Barta's bound for the XY model on a polyhedron of 8 triangles and 9 quadrilaterals

For 15 spins 1/2, H = Σ (−SᵢˣSⱼˣ − SᵢʸSⱼʸ) over 30 bonds: the path 1–2–…–15, 1–3, 1–6, 1–10, 2–4, 2–9, 3–5, 4–9, 5–8, 6–15, 7–12, 7–13, 8–11, 10–15, 11–14, 12–14, 13–15. Bound the lowest energy E with total Sᶻ = 1/2, and the step from E to the lowest energy with Sᶻ = 3/2.

Bounds are rounded outwards (lower ones down, upper ones up) unless marked “about”, and the stars' minima are rounded down. Errors and the step's range come from the printed bounds.

Every exchange element is −1/2, though the graph has odd loops, so E ≥ min Hψ/ψ for any ψ > 0 on the 6435 configurations with 7 spins down. If a counts antiparallel bonds, ψ = 1 has Hψ/ψ = −0.5a. As a is at most 24 and averages 30×2×7×8/(15×14) = 16, −12 ≤ E ≤ −8.000.

Take ψ = tᵃ with t = 1.11. Exchanging an antiparallel bond's spins adds −½t^(the change in a) to the diagonal energy. The worst configuration at each a:
a | configurations | down spins of the worst | Hψ/ψ
24 | 15 | {2,3,6,8,10,12,13} | −½(4 + 4t⁻² + 12t⁻⁴ + 4t⁻⁶) ≥ −8.645
22 | 66 | {2,3,6,8,10,11,13} | −½(2t² + 2 + 9t⁻² + 8t⁻⁴ + t⁻⁶) ≥ −8.787
20 | 570 | {1,4,5,7,10,11,13} | −½(2t² + 6 + 12t⁻²) ≥ −9.102
18 | 1602 | {2,4,6,7,10,11,12} | −½(6t² + 6 + 6t⁻²) ≥ −9.132
16 | 2052 | {1,4,6,7,10,11,12} | −½(12t² + 4t⁻²) ≥ −9.016
14 | 1440 | {1,2,3,6,7,11,12} | −½(3t⁴ + 8t² + 3) ≥ −8.706
12 | 546 | {1,2,3,6,7,12,13} | −½(2t⁶ + 2t⁴ + 8t²) ≥ −8.317
10 | 114 | {1,2,3,5,6,7,8} | −½(2t⁶ + 3t⁴ + 4t² + 1) ≥ −7.112
8 | 24 | {1…7} | −½(2t⁶ + 3t⁴ + 2t² + 1) ≥ −5.880
6 | 6 | {1…6,9} | −½(4t⁴ + 2t²) ≥ −4.269
So E ≥ −9.132. Raising t worsens the row a = 18, and lowering it a = 20. Numerically, those values of a hold 37% and 22% of the true state's weight.

For comparison, a star of d bonds with Sᶻ = m has its lowest level at −Δ/4 − ½√((d+1)²/4 + (Δ² − 1)m²) if |m| ≤ (d − 1)/2, where Δ = 0 is the zz coupling. Its polarized states, at Δd/4, lie higher. H is half the sum of the stars of 4 bonds around every site, with the minima −½√(2.5² − 1×0.5²), so E ≥ ½(−15×1.225) = −9.1875.

The eigenvector certifies −8.49706 ≤ E ≤ −8.49705. Barta's and Rayleigh's bounds, each optimized, with parameters counted after symmetry and errors relative to that upper end:
  tᵃ (1 parameter): −9.124 (7.4%) and −8.419 (0.92%)
  a factor per bond and site (5 parameters): −9.103 (7.1%) and −8.439 (0.68%)
  + pairs at distance 2 (12 parameters, 0.1 s): −8.652 (1.8%) and −8.4950 (0.024%)
  + all pairs (14 parameters): −8.645 (1.7%) and −8.4951 (0.023%)
Rayleigh's best t is about 1.144, and at its unrounded value Barta's bound is about −9.4.

With 6 spins down, such functions give [−8.321, −8.1741]. So by them alone the step lies between −8.321 + 8.4951 = 0.1741 and −8.1741 + 8.645 = 0.4709. That sector's eigenvector certifies [−8.17563, −8.17562], and the two eigenvectors narrow the difference to [0.32142, 0.32144].